Ground state of 7 logarithmic charges on the interval (0, 1) beside 2 fixed charges

7 classical unit charges move on the interval (0, 1), with the pair energy −ln|x − x′|. Each also has the energy U(x) = −(1/2) ln|x| − ln|x − 1|, from a charge 1/2 fixed at 0 and a charge 1 fixed at 1. Find the lowest energy E₀, and how close small clusters come to it from below.

Bounds are rounded outwards (lower ones down, upper ones up). Gaps come from the printed bounds.

With the order fixed, every term is convex, so the energy lies above its tangent plane and a stationary point is that sector's minimum. Following Stieltjes, let y = Π(x − x_i). The force on x_i from the other mobile charges is y″/(2y′), and must equal U′ = −(1/2)/x − 1/(x − 1). So (x² − x)y″ + (3x − 1)y′ vanishes at all 7 zeros of y, and is a multiple of y. The leading power fixes the factor as 63.

The operator acts as x ↦ 3x − 1, x² ↦ 8x² − 4x, x³ ↦ 15x³ − 9x², x⁴ ↦ 24x⁴ − 16x³, x⁵ ↦ 35x⁵ − 25x⁴, x⁶ ↦ 48x⁶ − 36x⁵, x⁷ ↦ 63x⁷ − 49x⁶. Matching powers from the top, each coefficient is the one before times −49/15, −9/7, −25/39, −1/3, −9/55, −1/15, −1/63, so y is proportional to the shifted Jacobi polynomial 6435x⁷ − 21021x⁶ + 27027x⁵ − 17325x⁴ + 5775x³ − 945x² + 63x − 1, with zeros at 0.022, 0.115, 0.266, 0.453, 0.647, 0.82, 0.944.

The energy needs only symmetric functions. The discriminant Π(x_i − x_j)² is 2¹⁸·3⁻¹²·5⁻⁷·7⁷·11⁻⁸·13⁻¹⁰, while |y(0)| = 3⁻²·5⁻¹·11⁻¹·13⁻¹ and |y(1)| = 2³·3⁻²·5⁻¹·11⁻¹·13⁻¹. So
E₀ = −12 ln 2 + 9 ln 3 + 5 ln 5 − 3.5 ln 7 + 5.5 ln 11 + 6.5 ln 13,
which lies between 32.666843 and 32.666844.

Cluster bounds, for comparison. Averaging over all subsets of m charges, E is 42/(m(m − 1)) times the mean energy of a subset in the weaker field tU, with t = (m − 1)/6. The same equation gives a subset's minimum. The last column is the gap per pair, relative to the unit coupling.
m | t | polynomial | best positions | minimum | factor | lower bound | gap
2 | 1/6 | 135x² − 126x + 7 | 0.059, 0.874 | 0.80702 | 21 | 16.947 | 75%
3 | 1/3 | 405x³ − 567x² + 189x − 7 | 0.042, 0.452, 0.906 | 3.50753 | 7 | 24.552 | 39%
4 | 1/2 | 6435x⁴ − 12012x³ + 6930x² − 1260x + 35 | 0.034, 0.276, 0.635, 0.922 | 8.01566 | 7/2 | 28.054 | 22%
5 | 2/3 | 6561x⁵ − 15309x⁴ + 12474x³ − 4158x² + 495x − 11 | 0.028, 0.192, 0.453, 0.729, 0.932 | 14.36430 | 21/10 | 30.165 | 12%
6 | 5/6 | … | 0.025, 0.144, 0.339, 0.569, 0.784, 0.939 | 22.57612 | 7/5 | 31.606 | 5.1%